Keeping one direction of a positive remainder for a quadratic potential with a 1/r³ core in three dimensions

A particle in three dimensions has H = −∇² + V with V = 4r² + 1/(2r³) (ħ²/2m = 1). E₀ is its lowest energy with angular momentum ℓ = 2. Compare V with a solvable potential, then improve that bound by the Cauchy–Schwarz inequality.

Bounds are rounded outwards (lower ones down, upper ones up). Percentages come from the rounded numbers as printed.

Writing ψ = r²Yf(r), with Y a spherical harmonic, makes f a radial function in 7 dimensions, with ∇²f = f″ + 6f′/r and weight r⁶.

With the Kratzer potential V₀ = 6/r² − 24/r, H₀ has levels eₙ = −144/(n + 4)². It has φ = r e^(−3r) at energy e₀ = −9 and a gap Δ = 81/25 above it. The remainder P = V − V₀ − 65/3 is nonnegative,
  r³(V − V₀ − 65/3) = 4r⁵ − 65r³/3 + 24r² − 6r + 1/2 = (r − 1/6)²[(r − 5/4)²(4r + 28/3) + 2(r − 17/16)² + 37/3456] + 17r/81 + 31/972 ≥ 0
and dropping it gives E₀ ≥ −9 + 65/3 = 38/3.

Keep instead P ≥ |Pφ⟩⟨Pφ|/⟨P⟩ and H₀ ≥ e₀ + Δ(1 − |φ⟩⟨φ|). Their sum exceeds e₀ by at least the lower eigenvalue δ of a 2 × 2 matrix on the span of φ and Pφ, with trace Δ + ⟨P²⟩/⟨P⟩ and determinant Δ⟨P⟩. Averaging over the normalized φ², ⟨rⁿ⁺¹⟩/⟨rⁿ⟩ = (n + 9)/6, so ⟨1/r⁶⟩ = 81/35, ⟨1/r⁵⟩ = 81/70, ⟨1/r⁴⟩ = 27/35, ⟨1/r³⟩ = 9/14, ⟨1/r²⟩ = 9/14, ⟨1/r⟩ = 3/4, ⟨r⟩ = 3/2, ⟨r²⟩ = 5/2 and ⟨r⁴⟩ = 55/6. Then
  ⟨P⟩ = ⟨4r² − 65/3 + 24/r − 6/r² + 1/(2r³)⟩ = 10 − 65/3 + 18 − 27/7 + 9/28 = 235/84
  ⟨P²⟩ = ⟨16r⁴ − 520r²/3 + 192r + 3793/9 − 1036/r + 836/r² − 929/(3r³) + 60/r⁴ − 6/r⁵ + 1/(4r⁶)⟩ = 440/3 − 1300/3 + 288 + 3793/9 − 777 + 3762/7 − 2787/14 + 324/7 − 243/35 + 81/140 = 30311/1260
  trace = 81/25 + (30311/1260)/(235/84) = 41732/3525 and determinant = 1269/140
so E₀ ≥ 38/3 + δ = 38/3 + 20866/3525 − √((20866/3525)² − 1269/140) > 13.48. From above, φ itself gives E₀ ≤ 38/3 + 235/84 = 433/28 < 15.47.

So 13.48 ≤ E₀ ≤ 15.47, a gap of 18% of the height above the bottom of the well (11.0). Numerically (uncertified) E₀ ≈ 14.401. On the same scale the lower bounds 12.66 and 13.48 miss it by 16% and 8.4%, and the upper by 9.7%. The projection recovers 47% of what dropping P lost.